Four polarized electrons on a sphere around a monopole

Four polarized electrons move on a continuous sphere of radius R = 0.2 bohr, pierced evenly by seven flux quanta (all Landau levels, no Zeeman term). In units of R and ħ²/mR², and with kinetic momenta π, H = Σ½πᵢ² + ΣV over six pairs, with V = 0.2/r along the chord r. E is the lowest level with L = 0.

Bounds are rounded outwards (lower ones down, upper ones up). Gaps come from the printed numbers.

Shells l = 7/2, 9/2, 11/2, 13/2, … have energies 1.75, 6.25, 11.75, 18.25, … This symmetry first occurs in the configuration (7/2)⁴, and has 1, 1, 4, 1, 1, 3, 2, … multiplets at kinetic energies 7, 11.5, 16, 17, 20.5, 21.5, 25, … So r ≤ 2 gives E ≥ 7 + 6 × 0.1 = 7.6.

In Legendre polynomials 1/r = ΣPₖ and r = 4/3 − (4/5)P₁ − (4/21)P₂ − (4/45)P₃ − (4/77)P₄ − … By exchange symmetry and angular momentum J, that state and the first of some other symmetries have these numbers of pairs.
pair | J | ⟨1/r⟩ = ⟨P₀⟩ + ⟨P₁⟩ + … | ⟨r⟩ | L = 0 | L = 5 | L = 6 | L = 8
(7/2)², antisymmetric | 0 | 1 − 7/9 + 7/15 − 7/33 + 7/99 + … = 8/15 | 32/17 | 3/2 | 0 | 1/2 | 0
(7/2)², antisymmetric | 2 | 1 − 17/27 + 49/225 − 1/99 − 7/297 + … ≈ 0.56218 | 1.7974 | 5/6 | 8/7 | 5/6 | 10/21
(7/2)², antisymmetric | 4 | 1 − 23/81 − 7/45 + 101/1089 + 7/891 + … ≈ 0.65303 | 1.5817 | 3/2 | 192/77 | 3/2 | 129/77
(7/2)², antisymmetric | 6 | 1 + 7/27 − 7/45 − 119/1089 − 7/297 + … ≈ 0.96878 | 1.1666 | 13/6 | 26/11 | 19/6 | 127/33
For L = 0, first order is 7 + 0.2 × (0.8000 + 0.4685 + 0.9795 + 2.0990), so E ≤ 7.870. Bazley's V ≥ Π(ΠV⁻¹Π)⁻¹Π, with Π projecting on this configuration, puts 1/⟨r⟩ for ⟨1/r⟩, giving 7 + 0.2 × (0.7969 + 0.4636 + 0.9483 + 1.8572) ≈ 7.813. The untouched levels start at 11.5, so E ≥ 7.813.

Projecting V + c on all products under a kinetic cut leaves the others above cut − 6c. For example 1/(V + 3.9) ≈ 0.245 − 0.0104P₁ − 0.00931P₂ − 0.00846P₃ − … Against Rayleigh–Ritz there, relative to the Coulomb shift 0.868:
cut | multiplets | c | lower | upper | gap | time
16 | 2 | 1.3 | 7.8636 | 7.8690 | 0.62% | 80 ms
25 | 11 | 2.8 | 7.8671 | 7.8684 | 0.15% | 0.56 s
31.5 | 26 | 3.9 | 7.86764 | 7.86832 | 0.078% | 1.8 s
At the last cut c = 0 would give 7.86324. Altogether 7.86764 ≤ E ≤ 7.86832. In the trial state's main configurations, the projected (and trial) state has weight 1.000 (1.000) in (7/2)⁴, and its pairs average P₁ ≈ −0.260 (−0.260), P₂ ≈ 0.049 (0.049) and P₃ ≈ −0.071 (−0.071).

The same method encloses those other symmetries' lowest levels.
symmetry | first in | first order | lowest level | against E
L = 5 | (7/2)⁴ | 7 + 0.2 × (0.6425 + 1.6283 + 2.2898) ≈ 7.912 | [7.90934, 7.91011] | 0.04102 to 0.04247 above
L = 6 | (7/2)⁴ | 7 + 0.2 × (0.2667 + 0.4685 + 0.9795 + 3.0678) ≈ 7.957 | [7.95289, 7.95387] | 0.08457 to 0.08623 above
L = 8 | (7/2)⁴ | 7 + 0.2 × (0.2677 + 1.0940 + 3.7283) ≈ 8.018 | [8.0131, 8.0143] | 0.14478 to 0.14666 above